Local energies for the spin-1/2 XXZ model on a graph of seven sites and eleven bonds

The bonds ⟨ij⟩ are 1–2, 1–3, 1–4, 2–4, 2–5, 3–6, 3–7, 4–5, 4–6, 5–7, 6–7. H = Σ J [Δ SᵢᶻSⱼᶻ − SᵢˣSⱼˣ − SᵢʸSⱼʸ], in the sector whose total Sᶻ is N below its maximum. Enclose the lowest eigenvalue E₀ for
  (a) N = 2; J = 4; Δ = 2
  (b) N = 2; J = 4 on 1–3, 3–7, 5–7 and 8 elsewhere; Δ = −2

Bounds are rounded outwards (lower ones down, upper ones up). Percentages come from the rounded numbers as printed.

(a) No off-diagonal element is positive, so by Perron–Frobenius some ground state is nonnegative and has every symmetry. Up to the site permutation (1 5)(3 7), the amplitudes (with their weights) are ψ₁ on ↓↓↑↑↑↑↑ (2), ψ₂ on ↓↑↓↑↑↑↑ (2), ψ₃ on ↓↑↑↓↑↑↑ (2), ψ₄ on ↓↑↑↑↓↑↑ (1), ψ₅ on ↓↑↑↑↑↓↑ (2), ψ₆ on ↓↑↑↑↑↑↓ (2), ψ₇ on ↑↓↓↑↑↑↑ (2), ψ₈ on ↑↓↑↓↑↑↑ (1), ψ₉ on ↑↓↑↑↑↓↑ (1), ψ₁₀ on ↑↑↓↓↑↑↑ (2), ψ₁₁ on ↑↑↓↑↑↓↑ (2), ψ₁₂ on ↑↑↓↑↑↑↓ (1), ψ₁₃ on ↑↑↑↓↑↓↑ (1). The weight w counts the configurations that share an amplitude. H is symmetric for the squared norm Σ wψ², and ⟨H⟩ = Σ wψ(Hψ)/Σ wψ². On the amplitudes, H acts as
  (Hψ)₁ = 6ψ₁ − 2ψ₃ − 2ψ₄ − 2ψ₇ − 2ψ₈
  (Hψ)₂ = 6ψ₂ − 2ψ₅ − 2ψ₆ − 2ψ₇ − 2ψ₁₀
  (Hψ)₃ = −2ψ₁ + 2ψ₃ − 2ψ₄ − 2ψ₅ − 2ψ₈ − 2ψ₁₀
  (Hψ)₄ = −4ψ₁ − 4ψ₃ − 2ψ₄ − 4ψ₆
  (Hψ)₅ = −2ψ₂ − 2ψ₃ − 2ψ₅ − 2ψ₆ − 2ψ₉ − 2ψ₁₁ − 2ψ₁₃
  (Hψ)₆ = −2ψ₂ − 2ψ₄ − 2ψ₅ − 2ψ₆ − 2ψ₇ − 2ψ₁₀ − 2ψ₁₂
  (Hψ)₇ = −2ψ₁ − 2ψ₂ − 2ψ₆ − 4ψ₇ − 2ψ₉ − 2ψ₁₀
  (Hψ)₈ = −4ψ₁ − 4ψ₃ + 2ψ₈ − 2ψ₉
  (Hψ)₉ = −4ψ₅ − 4ψ₇ − 2ψ₈ − 2ψ₉ − 2ψ₁₃
  (Hψ)₁₀ = −2ψ₂ − 2ψ₃ − 2ψ₆ − 2ψ₇ − 8ψ₁₀ − 2ψ₁₁ − 2ψ₁₃
  (Hψ)₁₁ = −2ψ₅ − 2ψ₁₀ + 4ψ₁₁ − 2ψ₁₂
  (Hψ)₁₂ = −4ψ₆ − 4ψ₁₁ + 6ψ₁₂
  (Hψ)₁₃ = −4ψ₅ − 2ψ₉ − 4ψ₁₀ + 2ψ₁₃
The row sums are −2, −2, −8, −14, −14, −14, −14, −8, −14, −20, −2, −2, −8, so E₀ ≥ −20 (Gershgorin).

For any positive ψ, the lowest level is a weighted average of the entry-by-entry ratios Hψ/ψ, as the overlap of ψ with that nonnegative ground state shows. So the least ratio is a lower bound (Barta), while ⟨H⟩ is an upper bound. ψ = (1, 1, 2, 2, 2, 2, 2, 1, 2, 4, 1, 1, 2) gives Hψ = (−8, −14, −16, −24, −24, −28, −28, −14, −26, −52, −10, −6, −24), with ratios −8, −14, −8, −12, −12, −14, −14, −14, −13, −13, −10, −6, −12. The least gives E₀ ≥ −14, and ⟨H⟩ = (−16 − 28 − 64 − 48 − 96 − 112 − 112 − 14 − 52 − 416 − 20 − 6 − 48)/(2 + 2 + 8 + 4 + 8 + 8 + 8 + 1 + 4 + 32 + 2 + 1 + 4) = −86/7 ≤ −12.2857.

ψ = (3, 5, 6, 7, 8, 10, 10, 4, 9, 18, 4, 3, 9) gives Hψ = (−36, −62, −68, −90, −102, −122, −130, −46, −116, −232, −42, −38, −104), with ratios of about −12, −12.4, −11.33, −12.86, −12.75, −12.2, −13, −11.5, −12.89, −12.89, −10.5, −12.67, −11.56. The least gives E₀ ≥ −13, and ⟨H⟩ = (−216 − 620 − 816 − 630 − 1632 − 2440 − 2600 − 184 − 1044 − 8352 − 336 − 114 − 936)/(18 + 50 + 72 + 49 + 128 + 200 + 200 + 16 + 81 + 648 + 32 + 9 + 81) = −415/33 ≤ −12.5757.

Hence −13 ≤ E₀ ≤ −12.5757, a gap of 6.5% of the trial energy's depth below the best unsymmetrized configuration (at −6). Numerically (uncertified) E₀ ≈ −12.5989, so the lower bound has 95% of the slack.

(b) Now
  (Hψ)₁ = −10ψ₁ − 4ψ₃ − 4ψ₄ − 2ψ₇ − 4ψ₈
  (Hψ)₂ = −10ψ₂ − 4ψ₅ − 2ψ₆ − 4ψ₇ − 4ψ₁₀
  (Hψ)₃ = −4ψ₁ − 2ψ₃ − 4ψ₄ − 4ψ₅ − 4ψ₈ − 2ψ₁₀
  (Hψ)₄ = −8ψ₁ − 8ψ₃ + 2ψ₄ − 4ψ₆
  (Hψ)₅ = −4ψ₂ − 4ψ₃ + 6ψ₅ − 4ψ₆ − 4ψ₉ − 2ψ₁₁ − 4ψ₁₃
  (Hψ)₆ = −2ψ₂ − 2ψ₄ − 4ψ₅ − 2ψ₆ − 4ψ₇ − 4ψ₁₀ − 2ψ₁₂
  (Hψ)₇ = −2ψ₁ − 4ψ₂ − 4ψ₆ − 4ψ₉ − 4ψ₁₀
  (Hψ)₈ = −8ψ₁ − 8ψ₃ + 2ψ₈ − 4ψ₉
  (Hψ)₉ = −8ψ₅ − 8ψ₇ − 4ψ₈ + 10ψ₉ − 4ψ₁₃
  (Hψ)₁₀ = −4ψ₂ − 2ψ₃ − 4ψ₆ − 4ψ₇ + 8ψ₁₀ − 4ψ₁₁ − 4ψ₁₃
  (Hψ)₁₁ = −2ψ₅ − 4ψ₁₀ − 16ψ₁₁ − 4ψ₁₂
  (Hψ)₁₂ = −4ψ₆ − 8ψ₁₁ − 14ψ₁₂
  (Hψ)₁₃ = −8ψ₅ − 4ψ₉ − 8ψ₁₀ + 2ψ₁₃
The row sums are −24, −24, −20, −18, −16, −20, −18, −18, −14, −14, −26, −26, −18, so E₀ ≥ −26.

ψ = (1, 1, 1, 1, 1, 1, 1, 1, 1, 1, 2, 2, 1) gives Hψ = (−24, −24, −20, −18, −18, −22, −18, −18, −14, −18, −46, −48, −18), with ratios −24, −24, −20, −18, −18, −22, −18, −18, −14, −18, −23, −24, −18. The least gives E₀ ≥ −24, and ⟨H⟩ = (−48 − 48 − 40 − 18 − 36 − 44 − 36 − 18 − 14 − 36 − 184 − 96 − 18)/(2 + 2 + 2 + 1 + 2 + 2 + 2 + 1 + 1 + 2 + 8 + 4 + 1) = −106/5 = −21.2.

ψ = (5, 6, 4, 4, 5, 6, 5, 4, 4, 5, 15, 17, 4) gives Hψ = (−108, −132, −90, −88, −96, −126, −94, −80, −72, −112, −338, −382, −88), with ratios of about −21.6, −22, −22.5, −22, −19.2, −21, −18.8, −20, −18, −22.4, −22.53, −22.47, −22. The least gives E₀ ≥ −338/15 ≥ −22.5334, and ⟨H⟩ = (−1080 − 1584 − 720 − 352 − 960 − 1512 − 940 − 320 − 288 − 1120 − 10140 − 6494 − 352)/(50 + 72 + 32 + 16 + 50 + 72 + 50 + 16 + 16 + 50 + 450 + 289 + 16) ≤ −21.9355.

Hence −22.5334 ≤ E₀ ≤ −21.9355, a gap of 7.5% of the trial energy's depth below the best unsymmetrized configuration (at −14). Numerically E₀ ≈ −22.0902, so the lower bound has 74% of the slack.